Sums of squares for a spin-½ chain with XIX, XX and Z terms

Each site n ∈ ℤ has a spin ½, with Pauli matrices Xₙ, Yₙ, Zₙ, and

H = Σₙ [XₙXₙ₊₂ − 2 XₙXₙ₊₁ + Zₙ].

Bound the ground-state energy per site, e, by writing H as a constant plus squares.

Bounds are rounded outwards (lower ones down, upper ones up), but values after ≈ are rounded to the nearest. Gaps come from the printed numbers.

Term by term, e ≥ −4. Anticommuting terms do better: (−2X₁X₂ + Z₁)² = 5, which leaves X₁X₃, so e ≥ −√5 − 1 ≥ −3.237.

A square A†A has a nonnegative mean, and a Pauli string's lies in [−1, 1]. Write ≃ for equality once summed over translates.
A = 5X₁ − 6X₂ + 8X₃ − 5iY₃ has A†A = 150 + 80Z₃ − 60X₁X₂ − 96X₂X₃ + 80X₁X₃ ≃ 150 + 80Z₁ − 156X₁X₂ + 80X₁X₃.
The summand of H is then ≃ 0.0125 A†A − 1.875 − 0.05 X₁X₂, so e ≥ −1.875 − 0.05 = −1.925.

A better choice:
B = 1 − 3X₁X₂ − 2X₂X₃ + 2X₁X₃ − 2X₁X₂Z₃ has B†B = 22 + 12Z₃ − 14X₁X₂ − 16X₂X₃ + 16X₁X₃ − 4X₁X₂Z₃ ≃ 22 + 12Z₁ − 30X₁X₂ + 16X₁X₃ − 4X₁X₂Z₃.
C = 3 + 2Z₂ − X₂X₃ + 2X₁X₂Z₃ has C†C = 18 + 12Z₂ − 6X₂X₃ + 12X₁X₂Z₃ ≃ 18 + 12Z₁ − 6X₁X₂ + 12X₁X₂Z₃.
The summand of H is then ≃ (1/16) B†B + (1/48) C†C − 7/4, so e ≥ −7/4 ≈ −1.7500.

A better choice:
D = 8 + iX₁Y₂ + 11iX₂Y₃ + 12Y₂Y₃ − X₃X₄ + 2X₂X₄ + 7X₃X₅ has D†D = 384 + 264Z₂ − 4X₂X₃ + 192Y₂Y₃ − 16X₃X₄ − 14X₄X₅ + 32X₂X₄ + 112X₃X₅ + 22X₂Z₃X₄ − 4X₁Z₂X₄ − 154X₂Z₃X₅ + 28X₂X₃X₄X₅ ≃ 384 + 264Z₁ − 34X₁X₂ + 192Y₁Y₂ + 144X₁X₃ + 22X₁Z₂X₃ − 158X₁Z₂X₄ + 28X₁X₂X₃X₄.
E = 10 + 5Z₂ − X₁X₂ − 2iX₁Y₂ − 9X₂X₃ + 4iX₂Y₃ − iY₂X₃ − 3X₃X₄ + 6X₂X₄ has E†E = 273 + 78Z₂ + 72Z₃ − 40X₁X₂ − 226X₂X₃ − 40Y₂Y₃ − 8Z₂Z₃ − 168X₃X₄ + 22X₁X₃ + 174X₂X₄ − 12X₁X₄ − 38X₁Z₂X₃ + 24X₂Z₃X₄ − 18Z₂X₃X₄ + 24X₁Z₂X₄ + 6X₁X₂X₃X₄ ≃ 273 + 150Z₁ − 434X₁X₂ − 40Y₁Y₂ − 8Z₁Z₂ + 196X₁X₃ − 12X₁X₄ − 14X₁Z₂X₃ − 18Z₁X₂X₃ + 24X₁Z₂X₄ + 6X₁X₂X₃X₄.
F = 8Z₂ + 6X₁X₂ − 6iX₁Y₂ + 4X₂X₃ − 10iY₂X₃ − 5Y₂Y₃ − X₃X₄ − 7X₁X₃ + 4X₂X₄ has F†F = 343 + 152Z₂ + 100Z₃ − 152X₁X₂ − 252X₂X₃ + 40Z₂Z₃ + 32X₃X₄ + 168X₁X₃ − 8X₂X₄ + 62X₁X₄ + 56X₁Z₂X₃ + 64Z₂X₃X₄ + 48X₁Z₂X₄ − 68X₁X₂X₃X₄ ≃ 343 + 252Z₁ − 372X₁X₂ + 40Z₁Z₂ + 160X₁X₃ + 62X₁X₄ + 56X₁Z₂X₃ + 64Z₁X₂X₃ + 48X₁Z₂X₄ − 68X₁X₂X₃X₄.
The summand of H is then ≃ 0.00081 D†D + 0.0039 E†E + 0.00075 F†F − 1.63299 + 0.01216 Z₁ − 0.00086 X₁X₂ + 0.00048 Y₁Y₂ + 0.0012 Z₁Z₂ − 0.00104 X₁X₃ + 0.0003 X₁X₄ − 0.00522 X₁Z₂X₃ + 0.0222 Z₁X₂X₃ − 0.00162 X₁Z₂X₄ + 0.00492 X₁X₂X₃X₄, so e ≥ −1.68299, after subtracting the sizes of the leftover strings.

Matrix-product states of bond dimension χ give e ≤ −1.546 (χ = 2), −1.5812 (χ = 4) and −1.5819 (χ = 8 to 32). From its unrounded means, the best has ⟨D†D⟩ = 58, ⟨E†E⟩ = 4.24 and ⟨F†F⟩ = 7.9. With their weights these contribute 0.047 + 0.017 + 0.006 = 0.070 to its excess of about 0.101 over −1.68299, and the leftover strings the rest. The best product state found has −1.4444, which puts the correlation energy at about 0.1375. Gaps to −1.5819 below are fractions of that.

A semidefinite program finds the best squares built from all strings, of limited length, in a window of sites, with leftover terms of H bounded by their size:

most factors | most sites spanned | window | strings | e ≥ | gap | time
1 | 1 | 4 | 13 | −1.786 | 148% | 0.01 s
1 | 1 | 12 | 37 | −1.750 | 122% | 0.02 s
2 | 2 | 4 | 40 | −1.743 | 117% | 0.02 s
2 | 2 | 10 | 112 | −1.706 | 90% | 0.09 s
2 | 3 | 6 | 100 | −1.608 | 19% | 0.08 s
3 | 3 | 4 | 112 | −1.629 | 34% | 0.07 s
3 | 3 | 6 | 208 | −1.608 | 19% | 0.5 s
2 | 3 | 10 | 184 | −1.593 | 8.1% | 0.7 s
3 | 3 | 8 | 304 | −1.5907 | 6.4% | 3 s
3 | 4 | 6 | 397 | −1.608 | 19% | 2 s

So −1.5907 ≤ e ≤ −1.5819. The lower bound comes from the row (3, 3, 8), by a separate certificate that is not printed. The row (2, 3, 10) falls from −1.593 to −1.678 when the squares may not use XₙXₙ₊₂ anywhere, −1.678 without XₙXₙ₊₁, −1.609 without the identity, −1.600 without Xₙ, −1.599 without Yₙ, −1.594 without Zₙ, −1.594 without XₙYₙ₊₁ and −1.594 without YₙXₙ₊₁. Other strings, which it uses no more than these, were not tested.

uncertified mean | best row's optimum | trial state
XₙXₙ₊₂ | −0.179 | −0.130
XₙXₙ₊₁ | 0.345 | 0.361
Zₙ | −0.722 | −0.730
YₙYₙ₊₁ | −0.357 | −0.384
ZₙZₙ₊₁ | 0.638 | 0.674
XₙXₙ₊₃ | −0.358 | −0.278
XₙZₙ₊₁Xₙ₊₂ | 0.327 | 0.287
ZₙXₙ₊₁Xₙ₊₂ | −0.391 | −0.385
XₙZₙ₊₁Xₙ₊₃ | 0.303 | 0.246